When does the well e^(−r) + 30e^(−4r) first bind in the s wave? Pointwise and averaged bounds

Take H = −∇² − g v(r) (ħ = 1, mass ½) in the continuum in three dimensions, with v(r) = e^(−r) + 30e^(−4r). Bound states with ℓ = 0 appear at g = g₁, g₂, …. Write the radial function at zero energy as f/r, and bound g₁ by iterating from f₀ = 1 − e^(−r). Compare the start 1 − e^(−2r), and the case of v multiplied by e^(−r).

Bounds are rounded outwards (lower ones down, upper ones up), and Temple's parameter ρ is rounded down. Errors and gaps come from the printed numbers.

Let h = Gf be the bounded solution of −h″ = v f with h(0) = 0. G has a positive kernel and eigenvalues 1/gⱼ, so g₁ lies between the extremes of f/Gf for any positive f (Collatz–Wielandt). Put fₙ₊₁ = Gfₙ.

v f₀ = e^(−r) − e^(−2r) + 30e^(−4r) − 30e^(−5r)
f₁ = 57/40 − e^(−r) + e^(−2r)/4 − 15e^(−4r)/8 + 6e^(−5r)/5
f₀/f₁ has an interior minimum just above 0.484 at r ≈ 0.14, and has its maximum 1/(57/40) = 40/57 ≈ 0.70175 at r = ∞.
v f₁ = 57e^(−r)/40 − e^(−2r) + e^(−3r)/4 + 171e^(−4r)/4 − 255e^(−5r)/8 + 87e^(−6r)/10 − 225e^(−8r)/4 + 36e^(−9r)
f₂ = 27727/11520 − 57e^(−r)/40 + e^(−2r)/4 − e^(−3r)/36 − 171e^(−4r)/64 + 51e^(−5r)/40 − 29e^(−6r)/120 + 225e^(−8r)/256 − 4e^(−9r)/9
f₁/f₂ has its minimum, from the slopes, 2/(359/96) = 192/359 ≈ 0.53482 at r = 0, and has its maximum (57/40)/(27727/11520) = 16416/27727 ≈ 0.59206 at r = ∞. Indeed f₁ − (192/359)f₂ = (1 − z)³(5935 + 7557z + 9876z² + 13532z³ − 690z⁴ − 10470z⁵ − 10240z⁶)/43080 ≥ 0, with z = e^(−r). Then f₃ and f₄ are found in the same way, but not written out.

G is symmetric, so aᵢ₊ⱼ = ∫₀^∞ v fᵢ fⱼ dr depends only on i + j, and each aₖ/aₖ₊₁ is a Rayleigh quotient above g₁.
a₀ = 1 − 1 + 1/3 + 15/2 − 12 + 5 = 5/6 ≈ 0.8333333
a₁ = 57/40 − 97/80 + 5/12 + 85/8 − 597/40 + 541/80 − 87/70 − 225/32 + 41/4 − 18/5 = 4931/3360 ≈ 1.467560, a₀/a₁ = 2800/4931 ≈ 0.5678361
a₂ = 5032787/1921920 ≈ 2.618625, a₁/a₂ = 2820532/5032787 ≈ 0.5604314
a₃ ≈ 4.687138, a₂/a₃ ≈ 0.5586831
a₄ ≈ 8.395913, a₃/a₄ ≈ 0.5582642

Temple's inequality needs a number ρ ≤ g₂. Here Tr G = ∫ r v dr = 23/8 = 2.875, so g₁ ≤ a₁/a₂ ≤ 0.5605 gives g₂ ≥ 1/(23/8 − 1/0.5605) ≥ 0.916. With ρ = 0.916, g₁ ≥ (ρaₖ₊₁ − aₖ)/(ρaₖ₊₂ − aₖ₊₁) if the numerator is positive, and k = 0 gives about 0.510951/0.931101. The row for fₙ gives the extremes of fₙ₋₁/fₙ, and then Temple's lower and Rayleigh's upper bound from the unrounded moments up to a₂ₙ, each pair with its relative gap.

iterate | least ratio | greatest | gap/g₁ | Temple | Rayleigh | gap/g₁
f₁ | 0.484 | 0.702 | 39% | 0.5487 | 0.5605 | 2.1%
f₂ | 0.534 | 0.593 | 11% | 0.55761 | 0.55827 | 0.12%
f₃ | 0.5518 | 0.5661 | 2.6% | 0.558100 | 0.5581386 | 0.0069%
f₄ | 0.5565 | 0.5600 | 0.63% | 0.5581289 | 0.55813119 | 0.00041%

A validated node count gives 0.558130725 < g₁ < 0.558130726, and g₂ ≈ 2.297. Measured from the middle of that interval, the last step divided the least ratio's error by 3.9 and Rayleigh's by 17. Knowing g₂ ≥ 2.29 would raise Temple's bound at f₂ to 0.5581291, and cut its error from 0.093% to 0.00029%.

Starting instead from f₀ = 1 − e^(−2r):
v f₀ = e^(−r) − e^(−3r) + 30e^(−4r) − 30e^(−6r)
f₁ = 139/72 − e^(−r) + e^(−3r)/9 − 15e^(−4r)/8 + 5e^(−6r)/6
f₀/f₁ has its minimum 1/(139/72) = 72/139 ≈ 0.51799 at r = ∞, and has its maximum, from the slopes, 2/(19/6) = 12/19 ≈ 0.63158 at r = 0.
v f₁ = 139e^(−r)/72 − e^(−2r) + 2089e^(−4r)/36 − 255e^(−5r)/8 + 25e^(−7r)/6 − 225e^(−8r)/4 + 25e^(−10r)
f₂ = 656381/188160 − 139e^(−r)/72 + e^(−2r)/4 − 2089e^(−4r)/576 + 51e^(−5r)/40 − 25e^(−7r)/294 + 225e^(−8r)/256 − e^(−10r)/4
f₁/f₂ has its minimum (139/72)/(656381/188160) = 1089760/1969143 ≈ 0.55342 at r = ∞, and has its maximum, from the slopes, (19/6)/(3781/672) = 112/199 ≈ 0.56281 at r = 0.
a₀ = 1 − 2/3 + 15/2 + 1/5 − 10 + 15/4 = 107/60 ≈ 1.783333
a₁ = 6439/2016 ≈ 3.193948, a₀/a₁ = 17976/32195 ≈ 0.5583476
a₂ = 32993269/5765760 ≈ 5.722276, a₁/a₂ = 18415540/32993269 ≈ 0.5581605
So a₁/a₂ gives g₁ ≤ 0.558161, an error of 0.0054% instead of 0.42%, and f₁/f₂ lies between 0.5534 and 0.5629, a gap of 1.7% instead of 11%.

For v multiplied by e^(−r), from f₀ = 1 − e^(−r):
v f₀ = e^(−2r) − e^(−3r) + 30e^(−5r) − 30e^(−6r)
f₁ = 91/180 − e^(−2r)/4 + e^(−3r)/9 − 6e^(−5r)/5 + 5e^(−6r)/6
f₀/f₁ has an interior minimum just above 0.84 at r ≈ 0.073, and has its maximum 1/(91/180) = 180/91 ≈ 1.9780 at r = ∞.
v f₁ = 91e^(−2r)/180 − e^(−4r)/4 + 275e^(−5r)/18 − 87e^(−7r)/10 + 25e^(−8r)/6 − 36e^(−10r) + 25e^(−11r)
f₂ = 25957051/56918400 − 91e^(−2r)/720 + e^(−4r)/64 − 11e^(−5r)/18 + 87e^(−7r)/490 − 25e^(−8r)/384 + 9e^(−10r)/25 − 25e^(−11r)/121
f₁/f₂ has its minimum, from the slopes, (7/6)/(1382/1155) = 2695/2764 ≈ 0.97504 at r = 0, and has its maximum (91/180)/(25957051/56918400) = 86326240/77871153 ≈ 1.1086 at r = ∞. Indeed f₁ − (2695/2764)f₂ = (1 − z)³(10665295 + 31995885z + 41791570z² + 59510910z³ + 82485855z⁴ + 4914357z⁵ − 27264384z⁶ − 44368128z⁷ − 35280000z⁸)/175127040 ≥ 0, with z = e^(−r).
a₀ = 1/2 − 2/3 + 1/4 + 6 − 10 + 30/7 = 31/84 ≈ 0.3690476
a₁ = 19163/55440 ≈ 0.3456530, a₀/a₁ = 20460/19163 ≈ 1.067683
a₂ = 20473363/61261200 ≈ 0.3341979, a₁/a₂ = 21175115/20473363 ≈ 1.034276
a₃ ≈ 0.3248491, a₂/a₃ ≈ 1.028779
a₄ ≈ 0.3160764, a₃/a₄ ≈ 1.027755
Tr G = 29/20 = 1.45 and g₁ ≤ a₁/a₂ ≤ 1.035 allow ρ = 2.06. Temple's quotient at f₂ is about 0.334991/0.326268, so the moments give 1.02673 ≤ g₁ ≤ 1.02776, while f₁/f₂ lies between 0.975 and 1.109. These gaps are 0.10% and 13% of the node count's g₁ ≈ 1.0275.